Bound states of a network with 13 attractive vertices and two leads

The wires are AB, AC, BD, CE, EF, FH, HI, JM, KL of length 1; DG, EM, GJ, HL, IK of length 2. Half-infinite leads start at B and M. A continuous ψ has the energy ∫ψ′² + Σαψ(vertex)², with α = −1 at A, B, C, D, E, F, G, H, I, J, K, L and M. Count the levels λ = −κ² below the continuum, and bound them.

Bounds on λ and κ are rounded outwards (lower ones down, upper ones up), and for the supersolution κ coth κℓ is rounded down and κ/sinh κℓ up. Percentages and factors come from the printed bounds, and are rounded up.

For given vertex values, named after the vertices, the least energy is approached with ψ linear on the wires and nearly constant on the leads:

A² + B² + C² + D²/2 + 3E²/2 + F² + 3H²/2 + I²/2 + J²/2 + K²/2 + L²/2 + M²/2 − 2AB − 2AC − 2BD − 2CE − DG − 2EF − EM − 2FH − GJ − 2HI − HL − IK − 2JM − 2KL
= (A − B − C)² + (1/2)(D − 2B − G)² − 2(B + C/2 + G/2)² + (1/2)(C − 2E + G)² + (F − E − H)² − (1/2)(G − 2E + J)² + (1/2)(I − 2H − K)² + (J − E − M)² − (1/2)(M + 3E)² + 4(E − H/4)² − (7/4)(H + 4K/7 + 2L/7)² + (4/7)(K − 5L/4)² − (1/4)L².

With five negative squares, there are exactly five negative levels.

Cutting every wire at its midpoint lowers all levels, and forcing ψ = 0 at a vertex's neighbours raises the lowest. Either way, each attractive vertex is left at the centre of a star, whose κ solves one equation.

vertex | cut star | pinned star
A, C, F | κ[2 tanh(κ/2)] = 1, κ ≤ 1.044 | unbound: Σ1/ℓ = 2 ≥ 1
B | κ[1 + 2 tanh(κ/2)] = 1, κ ≤ 0.624 | unbound: Σ1/ℓ = 2 ≥ 1
D, I, J, K, L | κ[tanh(κ/2) + tanh(κ)] = 1, κ ≤ 0.888 | unbound: Σ1/ℓ = 3/2 ≥ 1
E, H | κ[2 tanh(κ/2) + tanh(κ)] = 1, κ ≤ 0.745 | unbound: Σ1/ℓ = 5/2 ≥ 1
G | κ[2 tanh(κ)] = 1, κ ≤ 0.772 | unbound: Σ1/ℓ = 1 ≥ 1
M | κ[1 + tanh(κ/2) + tanh(κ)] = 1, κ ≤ 0.562 | unbound: Σ1/ℓ = 3/2 ≥ 1

So λ₁ ≥ −1.09. No pinned star binds, though the network does.

For given vertex values, the least energy plus κ²∫ψ² is a quadratic form. Its matrix Q has the diagonal α + κ×(leads) + Σκ coth κℓ and the off-diagonals −κ/sinh κℓ. At κ = 0.87, (κ coth κℓ, κ/sinh κℓ) is (1.240, 0.885) for ℓ = 1; (0.925, 0.316) for ℓ = 2. Rounded down and applied to (50, 29, 54, 27, 40, 50, 16, 43, 48, 15, 53, 52, 13), Q gives

A: 1.480×50 − 0.885×(29 + 54) = 0.545
B: 2.350×29 − 0.885×(50 + 27) = 0.005
C: 1.480×54 − 0.885×(50 + 40) = 0.27
D: 1.165×27 − 0.885×29 − 0.316×16 = 0.734
E: 2.405×40 − 0.885×(54 + 50) − 0.316×13 = 0.052
F: 1.480×50 − 0.885×(40 + 43) = 0.545
G: 0.850×16 − 0.316×(27 + 15) = 0.328
H: 2.405×43 − 0.885×(50 + 48) − 0.316×52 = 0.253
I: 1.165×48 − 0.885×43 − 0.316×53 = 1.117
J: 1.165×15 − 0.316×16 − 0.885×13 = 0.914
K: 1.165×53 − 0.316×48 − 0.885×52 = 0.557
L: 1.165×52 − 0.316×43 − 0.885×53 = 0.087
M: 2.035×13 − 0.316×40 − 0.885×15 = 0.54

Such a positive vector with no negative row (a supersolution) makes Q positive semidefinite, so λ₁ ≥ −0.7569. In general Q has one negative pivot for each level below −κ². Take the pivots from A to M.

At κ = 0.864 they are 1.47, 1.81, 0.786, 0.637, 1.26, 0.853, 0.654, 1.46, 0.620, 1.00, 0.995, 0.054, 0.140, and at 0.863 the negative one is M's −0.13, so −0.7465 ≤ λ₁ ≤ −0.7447.
At κ = 0.806 they are 1.42, 1.65, 0.646, 0.440, 0.608, 0.085, −2.48, 3.48, 0.848, 0.949, 0.943, 0.095, 0.136, and at 0.805 the negative ones are G's −5.6 and M's −0.048, so −0.6497 ≤ λ₂ ≤ −0.6480.
At κ = 0.647 they are 1.27, 1.23, 0.205, −1.13, 2.71, 0.950, 0.317, 0.873, −0.110, 1.42, 1.17, 1.07, 0.012, and at 0.646 the negative ones are D's −1.2, I's −0.12 and M's −0.0088, so −0.4187 ≤ λ₃ ≤ −0.4173.
At κ = 0.562 they are 1.21, 1.02, −0.087, 5.45, 1.74, 0.689, 0.035, −4.55, 0.996, 0.352, 0.125, −13.9, 0.011, and at 0.561 the negative ones are C's −0.091, H's −5.3, L's −18 and M's −0.0021, so −0.3159 ≤ λ₄ ≤ −0.3147.
At κ = 0.147 they are 1.01, 0.183, −5.21, 0.559, −0.148, 7.74, 0.314, −0.548, 2.33, 0.363, −0.194, 6.99, 0.0012, and at 0.146 the negative ones are C's −5.3, E's −0.15, H's −0.56, K's −0.20 and M's −0.0046, so −0.02161 ≤ λ₅ ≤ −0.02131.

Against those upper bounds, κ² of the deepest cut stars overstates the binding energies by at most 47%, 69%, a factor of 2.7, a factor of 2.6 and a factor of 38, and the supersolution, with κ set just above the numerical ground state's, overstates the first by at most 1.7%.

With R the inverse of the zero-energy form's matrix, changing one α by −1/Rᵥᵥ makes that form singular, and a level passes through zero.

vertex | α | Rᵥᵥ | the count becomes
A | −1 | −2 | 4 for α ≥ −1/2
B | −1 | 0 | 5 for every α
C | −1 | −1 | 4 for α ≥ 0
D | −1 | −1 | 4 for α ≥ 0
E | −1 | 0 | 5 for every α
F | −1 | −5 | 4 for α ≥ −4/5
G | −1 | −3 | 4 for α ≥ −2/3
H | −1 | −4 | 4 for α ≥ −3/4
I | −1 | −5/2 | 4 for α ≥ −3/5
J | −1 | −1 | 4 for α ≥ 0
K | −1 | −9/2 | 4 for α ≥ −7/9 ≈ −0.778
L | −1 | −4 | 4 for α ≥ −3/4
M | −1 | −2 | 4 for α ≥ −1/2